Pairing of 10 active electrons in shells of a circular disc: quasi-spin bounds

Above five frozen levels, the model keeps four levels at ε = 0, 0.9, 2.2, 2.6 (in model units), with room for Ω = 2, 2, 2, 1 time-reversed pairs. All 10 electrons are paired (seniority 0). With p_j pairs in level j, and S₊ = Σ S_j₊ creating a pair in any state,
H = 1.8 p₂ + 4.4 p₃ + 5.2 p₄ − G S₊S₋, G = 1.
Bound the lowest energy E in this sector.

Bounds are rounded outwards (lower ones down, upper ones up), and the terms that go into them to the safe side. Gaps come from the printed numbers, unless stated otherwise.

The levels are quasi-spins 1, 1, 1, 1/2, with S_j₊S_j₋ = p_j(Ω_j − p_j + 1). The Fermi sea p = (2, 2, 1, 0) gives E ≤ 8 − 1·(2·1 + 2·1 + 1·2) = 2. The total quasi-spin is ≤ 7/2, so its Casimir gives S₊S₋ ≤ 5·3 = 15 and E ≥ 8 − 1·15 = −7. The state φ that attains 15 fills each level to 5/7, and has energy (5/7)·17.6 − 15 ≤ −2.42.

Cauchy–Schwarz. Here the hole ordering S₊S₋ = S₋S₊ + 3 does better. With weights w = 0.199, 0.242, 0.353, 0.206 of sum 1, S₋S₊ ≤ Σ S_j₋S_j₊/w_j, so H ≥ Σ f_j(p_j) − 3 with convex f_j:
f₁ = −(1/0.199)(p + 1)(2 − p), increments 0, 10.05
f₂ = 1.8 p − (1/0.242)(p + 1)(2 − p), increments 1.80, 10.06
f₃ = 4.4 p − (1/0.353)(p + 1)(2 − p), increments 4.40, 10.07
f₄ = 5.2 p − (1/0.206)(p + 1)(1 − p), increments 10.05
The 5 smallest increments end at 10.05 (next: 10.06) and give p = (2, 1, 1, 1), so E ≥ 0 − 6.465 − 1.266 + 5.2 − 3 ≥ −5.54.

Hole pairs as bosons. The full levels have Σ 2ε_jΩ_j = 17.6, and S₊S₋ = S₋S₊ + 3. Since Ω_j − p_j ≥ S_j₋S_j₊/Ω_j, Cauchy–Schwarz shows that each of the 2 missing pairs takes away at most z, for any z > 5.2 with G Σ Ω_j/(z − 2ε_j) ≤ 1. At z = 10.061 that sum is 1·(2/10.061 + 2/8.261 + 2/5.661 + 1/4.861) < 1, so E ≥ 17.6 − 3 − 2·10.061 ≥ −5.53.

Two-level pieces. Write H as a sum of three pieces, each with one step of the spectrum and a share of G, so that E is at least the sum of their minima. With q pairs above level k, a piece is tridiagonal in q, for two quasi-spins that Perron–Frobenius makes maximal.
k | piece | quasi-spins | q | lowest ≥
1 | 1.8 q − 0.26 S₊S₋ | 1, 5/2 | 3 to 5 | 2.087
2 | 2.6 q − 0.6 S₊S₋ | 2, 3/2 | 1 to 3 | −4.101
3 | 0.8 q − 0.14 S₊S₋ | 3, 1/2 | 0 to 1 | −1.692
Piece 1 has diagonal (2.54, 4.6, 7.7) and off-diagonal −0.26·(4, √10). Shifted by −2.087, its pivots are 0.453, 0.125, 0.22 > 0.
Piece 2 has diagonal (−1.6, −0.8, 2.4) and off-diagonal −0.6·(4, √18). Shifted by 4.101, its pivots are 2.50, 0.998, 0.0075 > 0.
Piece 3 has diagonal (−1.4, −1.02) and off-diagonal −0.14·(√10). Shifted by 1.692, its pivots are 0.292, 0.00077 > 0.
Summing all three, E ≥ −3.706.

Barta. No off-diagonal element of H is positive, so E is at least the least local energy Hψ/ψ of any ψ > 0. With the amplitude Π x_j^p_j on each placement of the 5 pairs, Hψ/ψ = Σ 2ε_j p_j − G[5 + (Σ p_j/x_j)(Σ (Ω_j − p_j) x_j)]. For x = 1, 0.821, 0.562, 0.485, the five lowest of the 9 fillings p and the highest are
(0, 2, 2, 1): 17.6 − 1·(5 + 8.0567·2) ≥ −3.514
(2, 0, 2, 1): 14 − 1·(5 + 7.62058·1.642) ≥ −3.513
(2, 2, 1, 0): 8 − 1·(5 + 6.2155·1.047) ≥ −3.508
(2, 2, 0, 1): 8.8 − 1·(5 + 6.498·1.124) ≥ −3.504
(1, 1, 2, 1): 15.8 − 1·(5 + 7.8387·1.821) ≥ −3.475
(1, 2, 2, 0): 12.4 − 1·(5 + 6.9948·1.485) ≥ −2.988
So E ≥ −3.514.

The projected BCS state (S₁₊ + 0.81 S₂₊ + 0.54 S₃₊ + 0.48 S₄₊)⁵|0⟩/5! has a squared norm of about 0.906, the t⁵ coefficient of (1 + t)² (1 + 0.6561 t)² (1 + 0.2916 t)² (1 + 0.2304 t). It has ⟨p⟩ ≈ 1.72, 1.58, 1.18, 0.519 and, from unrounded values, Σ 2ε_j⟨p_j⟩ ≤ 10.74933 and ⟨S₊S₋⟩ ≥ 14.10679, so E ≤ 10.74933 − 1·14.10679 ≤ −3.3574. Barta's least and greatest local energies Hψ/ψ for a converged ψ > 0 (9 components, 10 ms) give −3.3593 ≤ E ≤ −3.3592, with ⟨p⟩ ≈ 1.72, 1.58, 1.19, 0.514. That upper bound is a gain of 5.3592 on the sea, of which this projected state misses 0.034%.

The column G = 1 gives the gap from each lower bound above to −3.3592, as a share of that gain. The other two use their own gains, and retuned, unrounded bounds.
method | G = 0.25 | G = 1 | G = 4 | time
Casimir | 435% | 68% | 14% | <1 ms
Cauchy–Schwarz | 169% | 41% | 25% | 30 ms
bosons | 151% | 41% | 9.9% | 70 ms
two-level pieces | 70% | 6.5% | 0.31% | 20 ms
Barta | 28% | 2.9% | 0.14% | 10 ms